Three-index conditions on a few orbitals: H₂BF⁺, (7e, 7o)

The model geometry is planar C2v, with these bond lengths in Å: B–F 1.24; each B–H 1.29. Angle: H1–B–H2 90°. H is the Coulomb Hamiltonian of 7 electrons in the 7 natural orbitals of a ²B₂ CASSCF/def2-SVP solution, with 4 inner orbitals (4 a₁) kept full. This finite model is defined by its integrals in double precision, and its lower bounds say nothing about the continuum.

Orbitals (C2v labels; main atomic weights; outer means beyond the valence shells):
1 (b₂): mixed; F 2p 87%, B 2p 12%
2 (a₁): σ(B–H); H 1s 44%, B 2s 32%
3 (b₁): F 2pπ
4 (b₂): σ(B–H); H 1s 59%, B 2p 31%
5 (b₁): partly outer F p
6 (a₁): σ*(B–H); H 1s 45%, B 2s 28%, non-valence 12%
7 (b₂): partly outer F p

The determinant Φ with occupations |2221000⟩ and unpaired spins up lies at −124.7934 hartree. E is H's lowest doublet eigenvalue, in millihartree (mEh) from there, and −E will be called the correlation energy. On which orbitals must T1 and T2′ be imposed to mend the DQG lower bound?

Energy bounds are rounded outwards (lower ones down, upper ones up). The gaps and percentages that follow come from the printed numbers.

⟨H⟩ is linear in the one- and two-electron density matrices (the moments), so its minimum under conditions that every state obeys is a lower bound, here certified in interval arithmetic. The minimizing moments are called the optimum. With annihilators a, occupations n = a†a and their total N, ⟨B†B⟩ ≥ 0 for any linear combination B of monomials aa (D), a†a† (Q) or a†a (G). For aaa (T1) or a†aa (T2), the three-electron terms cancel in ⟨B†B + BB†⟩ ≥ 0. T2′ is ⟨B†B + CC†⟩ ≥ 0, where C is of type a†aa and B adds single annihilators to it. With S_z = S = 1/2, the sum rules are ⟨X(N↑ − 4)⟩ = ⟨X(N↓ − 3)⟩ = ⟨XS₊⟩ = 0 for X = 1 or a†a.

Full CI (208 ²B₂ functions) gives a state Ψ with the leading weights |2221000⟩ 0.963, |2121010⟩ 0.013, |1211101⟩ 0.0070, |2201200⟩ 0.0053, |2021020⟩ 0.0033, |0221002⟩ 0.0030 and occupations 1.981, 1.979, 1.979, 1.003, 0.021, 0.021, 0.017. Ψ proves E ≤ −74.5620 and is numerically exact, so a lower bound's gap to that is its own slack. DQG gives E ≥ −77.41 in 0.4 s, a gap of 2.848 mEh, or 3.8% of the correlation energy.

Restricted to k orbitals, T1 and T2′ are matrices with one row for each operator, or C(2k,3) + 2k C(2k,2) + 2k rows. The DQG optimum, with (uncertified) occupations 1.979, 1.977, 1.976, 1.005, 0.023, 0.022, 0.017, violates them by over 10⁻⁵ on 2 of the 21 pairs, 20 of the 35 triples and 33 of the 35 quadruples of orbitals. An eigenvalue is the least value of a condition's mean square over B with coefficients of norm 1. Each line below adds the conditions on one of the most violated sets to DQG, or on all sets of a size at once, as separate matrices.
orbitals | rows | lowest eigenvalue | E ≥ | DQG gap closed
{3,5} | 32 | −0.00059 | −77.33 | 2.8%
{4,7} | 32 | −0.00026 | −77.40 | 0.4%
{3,4,5} | 116 | −0.0017 | −77.29 | 4.2%
{3,5,6} | 116 | −0.0016 | −77.28 | 4.6%
{1,4,7} | 116 | −0.0015 | −77.30 | 3.9%
{2,3,5,6} | 288 | −0.0027 | −77.06 | 12%
{2,3,4,6} | 288 | −0.0025 | −77.31 | 3.5%
{1,4,6,7} | 288 | −0.0025 | −77.12 | 10%
{2,4,6,7} | 288 | −0.0023 | −76.96 | 16%
all pairs | 672 | – | −77.33 | 2.8%
all triples | 4060 | – | −76.89 | 18%

Now grow the best of those quadruples, 2, 4 [σ(B–H)], 6 [σ*(B–H)] and 7 [partly outer F p], by adding each time the orbital that exposes the lowest eigenvalue. The DQG optimum violates T1 on the set. For B = a₆↓a₄↓a₂↓ (braces are anticommutators), {B†, B} = n₂↓n₄↓n₆↓ + (1−n₂↓)(1−n₄↓)(1−n₆↓) = 1 − n₂↓ − n₄↓ − n₆↓ + n₂↓n₄↓ + n₂↓n₆↓ + n₄↓n₆↓ has the mean 0.0002 in Ψ, but −0.0006 in that optimum.
The DQG optimum violates T2′ on the set. Take B₁ = a†₇↓a₂↓a₂↑ and B₂ = a†₇↓a₆↓a₂↑.
rounded mean of | Ψ | DQG
{B₁†, B₁} = n₂↑n₂↓(1−n₇↓) + (1−n₂↑)(1−n₂↓)n₇↓ = n₇↓ + n₂↑n₂↓ − n₂↑n₇↓ − n₂↓n₇↓ | 0.9756 | 0.9762
{B₂†, B₂} = n₂↑n₆↓(1−n₇↓) + (1−n₂↑)(1−n₆↓)n₇↓ | 0.0025 | 0.0014
{B₁†, B₂} = [n₂↑(1−n₇↓) − (1−n₂↑)n₇↓]a†₂↓a₆↓ = (n₂↑ − n₇↓)a†₂↓a₆↓ | −0.0462 | −0.0460
In the last column the cross term's size exceeds the Cauchy–Schwarz limit √(0.9762×0.0014) = 0.0370. For B = B₁ + 16B₂, ⟨B†B + BB†⟩ = 0.9762 + 256×0.0014 − 32×0.0460 = −0.1374, against 0.1372 in Ψ. With 288 rows on {2,4,6,7} (0.7 s), E ≥ −76.96: 16% of the DQG gap is closed.

Adding orbital 1, 3 or 5 would expose an eigenvalue of −0.0018, −0.0047 or −0.0028, so 3 [F 2pπ] is next. The previous optimum violates T1 on the enlarged set. Take B₁ = a₇↓a₄↑a₃↑ and B₂ = a₄↓a₄↑a₃↑.
rounded mean of | Ψ | optimum
{B₁†, B₁} = n₃↑n₄↑n₇↓ + (1−n₃↑)(1−n₄↑)(1−n₇↓) = 1 − n₃↑ − n₄↑ − n₇↓ + n₃↑n₄↑ + n₃↑n₇↓ + n₄↑n₇↓ | 0.00490 | 0.00642
{B₂†, B₂} = n₃↑n₄↑n₄↓ + (1−n₃↑)(1−n₄↑)(1−n₄↓) | 0.00248 | 0.00311
{B₁†, B₂} = [n₃↑n₄↑ − (1−n₃↑)(1−n₄↑)]a†₇↓a₄↓ = −(1 − n₃↑ − n₄↑)a†₇↓a₄↓ | 0.00284 | 0.00475
In the last column the cross term's size exceeds the Cauchy–Schwarz limit √(0.00642×0.00311) = 0.00447. For B = 2B₁ − 3B₂, ⟨B†B + BB†⟩ = 4×0.00642 + 9×0.00311 − 12×0.00475 = −0.00333, against 0.00784 in Ψ.
The previous optimum violates T2′ on the enlarged set. For B = a†₃↓a₆↑a₂↑, {B†, B} = n₂↑(1−n₃↓)n₆↑ + (1−n₂↑)n₃↓(1−n₆↑) = n₃↓ − n₂↑n₃↓ + n₂↑n₆↑ − n₃↓n₆↑ has the mean 0.0004 in Ψ, but −0.0006 in that optimum. With 580 rows on {2,3,4,6,7} (1.1 s), E ≥ −76.86: 19% of the DQG gap is closed.

Adding orbital 1 or 5 would expose an eigenvalue of −0.0018 or −0.0019, so 5 [partly outer F p] is next. The previous optimum violates T1 on the enlarged set. For B = a₅↓a₃↓a₂↓, {B†, B} = n₂↓n₃↓n₅↓ + (1−n₂↓)(1−n₃↓)(1−n₅↓) = 1 − n₂↓ − n₃↓ − n₅↓ + n₂↓n₃↓ + n₂↓n₅↓ + n₃↓n₅↓ has the mean 0.0002 in Ψ, but −0.0015 in that optimum.
The previous optimum violates T2′ on the enlarged set. For B = a†₆↑a₅↓a₃↓, {B†, B} = n₃↓n₅↓(1−n₆↑) + (1−n₃↓)(1−n₅↓)n₆↑ = n₆↑ + n₃↓n₅↓ − n₃↓n₆↑ − n₅↓n₆↑ has the mean 0.0002 in Ψ, but −0.0012 in that optimum. With 1,024 rows on {2,3,4,5,6,7} (2.4 s), E ≥ −76.190: 43% of the DQG gap is closed.

Orbital 1 [mixed] comes last. With 1,652 rows on {1,2,3,4,5,6,7} (5.5 s), E ≥ −74.6853: 96% of the DQG gap is closed, and 0.1233 mEh (0.17% of the correlation energy) is left.

Leaving one orbital out loses part of the full gain, from DQG to T1 and T2′ on all orbitals:
orbital | occupation in Ψ | E ≥ | share of the full gain lost
1 [mixed] | 1.981 | −76.190 | 55%
2 [σ(B–H)] | 1.979 | −75.582 | 33%
3 [F 2pπ] | 1.979 | −75.873 | 44%
4 [σ(B–H)] | 1.003 | −76.394 | 63%
5 [partly outer F p] | 0.021 | −75.946 | 46%
6 [σ*(B–H)] | 0.021 | −75.429 | 27%
7 [partly outer F p] | 0.017 | −76.453 | 65%